The lowest [3,1]P° level of four electrons on a many-valley donor of charge 10: Temple's bound with correlated Gaussians

In an isotropic effective-mass model, four electrons with spin and valley labels are bound to a fixed charge Z = 10. In the continuum and in effective hartree, H = Σᵢ(pᵢ²/2 − 10/rᵢ) + Σᵢ<ⱼ 1/rᵢⱼ. The sector [3,1]P° has an orbital function of Young symmetry [3,1] (three electrons can share an orbital, but not four), L = 1 and odd parity, with multiplets at E₁ ≤ E₂ ≤ …. Enclose E₁.

Bounds and ranges are rounded outwards (lower ends down, upper ends up), with c and η rounded up, and ρ − U down. The tables' gaps and shares come from the printed numbers.

Without repulsion [3,1]P° begins with 1s³2p at −162.5; 1s³3p at −155.56. With hydrogenic orbitals of charge ζ, the repulsion in 1s³2p [3,1]P° is, in Slater integrals, 3F⁰(1s,1s) + 3F⁰(1s,2p) − G¹(1s,2p)/3 = (15/8 + 59/81 − 112/6561)ζ ≤ 2.5864ζ. So E₁ ≤ (13/8)(ζ² − 20ζ) + 2.5864ζ, or −137.665 at ζ = 9.20. Temple's inequality needs a proved ρ ≤ E₂ above the trial energy U, and −155.56 falls 18 short of this one. Bazley's inequality 1/r₁₂ ≥ P(P r₁₂ P)⁻¹P gives solvable Hamiltonians below H, where P projects on pairs from a set of hydrogenic and compact Slater-type orbitals. All omitted orbitals of each l are lowered to the first of them (marked ≥) and feel no repulsion, so the lowest state that uses one is infinitely degenerate, and caps every bound.
orbitals | states | cap (core + omitted orbitals) | E₁ ≥ | E₂ ≥
no repulsion | – | – | −162.5 | −155.56
1s, 2p–3p | 16 | [3]S + ≥4p at −139.35 | −142.96 | −139.35
1s, 2p–3p + 2 compact | 108 | [3]S + ≥4p at −136.67 | −140.23 | −136.67
1s, 2p–4p + 5 compact | 1265 | [3]S + ≥5p at −134.71 | −139.26 | −135.60
1s, 2p–4p + 14 compact | 18216 | [3]S + ≥5p at −134.36 | −138.74 | −135.20
1s, 2p–6p + 14 compact | 29592 | [3]S + ≥7p at −133.39 | −138.73 | −135.18
We take ρ = −135.18.

Let ψ be a normalized sum of Gaussians exp(−Σ aᵢⱼ rᵢ·rⱼ) times one component of a vector u, with u linear in the rᵢ, projected on [3,1]P°. Put U = ⟨H⟩, R = (H − U)ψ and σ = ‖R‖. No spectrum lies between E₁ and ρ, so ⟨(H − E₁)(H − ρ)⟩ ≥ 0, which is Temple's E₁ ≥ U − σ²/(ρ − U). Gaussians lack cusps, so it can pay to discount R at high momenta. Inserting a weight 1/(H + c) > 0 replaces σ² by (ρ + c)⟨R,(H + c)⁻¹R⟩. Split H into kinetic and potential energy, T + V. In this sector H ≥ −138.73, so a dilation gives 0.86T + V ≥ −138.73/0.86. Hence H + c ≥ 0.14(T + 40) for c = 167 ≥ 0.14 × 40 + 138.73/0.86. As (ρ + c)/0.14 ≤ 228, the weighted bound is E₁ ≥ U − 228η/(ρ − U), for any η ≥ ⟨R,(T + 40)⁻¹R⟩. In ball arithmetic, with gaps relative to a binding energy of about 6.30:
Gaussians | U | ρ − U | σ² | Temple | η | weighted | its gap | seconds
1 | −127.65 | not positive | 8170 | no bound | 8.92 | no bound | – | 0.05
8 | −138.02 | 2.84 | 2520 | −1026 | 0.228 | −156.4 | 292% | 0.6
30 | −138.334 | 3.15 | 876 | −417 | 0.0181 | −139.65 | 21% | 4.0
80 | −138.3522 | 3.17 | 274 | −224.8 | 0.00146 | −138.458 | 1.7% | 18
200 | −138.35362 | 3.17 | 84.2 | −165.0 | 1.02×10⁻⁴ | −138.36096 | 0.12% | 100
450 | −138.353710 | 3.17 | 29.0 | −147.51 | 1.12×10⁻⁵ | −138.354516 | 0.013% | 450

To get η, use 1/(T + 40) ≤ 2.61 Σ t·exp(−tT) over t = 0.01, 0.001, …. For three of the bases, here is ⟨R,exp(−tT)R⟩ with its rounded share of the sum. At all smaller t it's replaced by σ².
t | eight Gaussians | 80 Gaussians | 450 Gaussians
0.01 | 1.79 (21%) | 0.00681 (12%) | 4.59×10⁻⁵ (11%)
0.001 | 35.0 (40%) | 0.193 (35%) | 0.00158 (37%)
10⁻⁴ | 221 (25%) | 1.63 (29%) | 0.0122 (28%)
10⁻⁵ | 926 (11%) | 7.53 (14%) | 0.0582 (14%)
10⁻⁶ | – | 26.5 (4.8%) | 0.259 (6.0%)
10⁻⁷ | – | – | 1.14 (2.7%)
10⁻⁸ | – | – | 4.32 (1.0%)
the rest | 2520 (3.2%) | 274 (5.5%) | 29.0 (0.75%)

The last bound loses 228 × 1.12×10⁻⁵/3.17 = 8.06×10⁻⁴, where Temple's loses 29.0/3.17 = 9.15. Down the ladder the residual's effective kinetic energy σ²/η runs 920, 11000, 48000, 190000, 830000, 2.6×10⁶, against ⟨T⟩ ≈ 138. The earlier U lie 1.2, 1.5, 1.1, 1.0 and 0.88 times their η above the last U, whereas the bound has to allow for an error of 71.9η. The weighted bound first beats the comparison's −138.73 at 80 Gaussians. With ρ = −155.56 or −139.35 there would be no bound. Choosing the share of T and c afresh, the last gap would be 0.023% with ρ = −136.67, 0.014% with ρ = −135.60, 0.013% with ρ = −135.20 and 0.012% if ρ reached −134.82, a separate upper bound on E₂.

Thus −138.354516 ≤ E₁ ≤ −138.353710, with the lower bound from the weighted column at 450 Gaussians. The [3,1]P° continuum starts at the lowest [3]S level of three electrons, which a separate calculation puts in [−132.05327, −132.05324]. So E₁ is bound by 6.30044 to 6.30128. By Eckart, at most (U − E₁)/(ρ − E₁) ≤ 8.06×10⁻⁴/3.17 ≤ 2.6×10⁻⁴ of ψ's weight is in other levels. Uncertified, ψ has ⟨rᵢ⟩ = 0.2941, ⟨rᵢⱼ⟩ = 0.4771, ⟨1/rᵢ⟩ = 7.4777 and ⟨1/rᵢⱼ⟩ = 3.733, so ⟨V⟩ = −40 × 7.4777 + 6 × 3.733 ≈ −276.7.

The same method at other charges:
Z | ρ without repulsion | ρ with Bazley's | Gaussians | U | η | weighted
4 | −24.8889 | −17.5093 | 450 | −17.4284311 | 4.91×10⁻⁶ | no bound
6 | −56 | −44.228 | 450 | −44.7210746 | 6.83×10⁻⁶ | −44.721916
18 | −504 | −466.43 | 450 | −481.651193 | 2.80×10⁻⁵ | −481.65252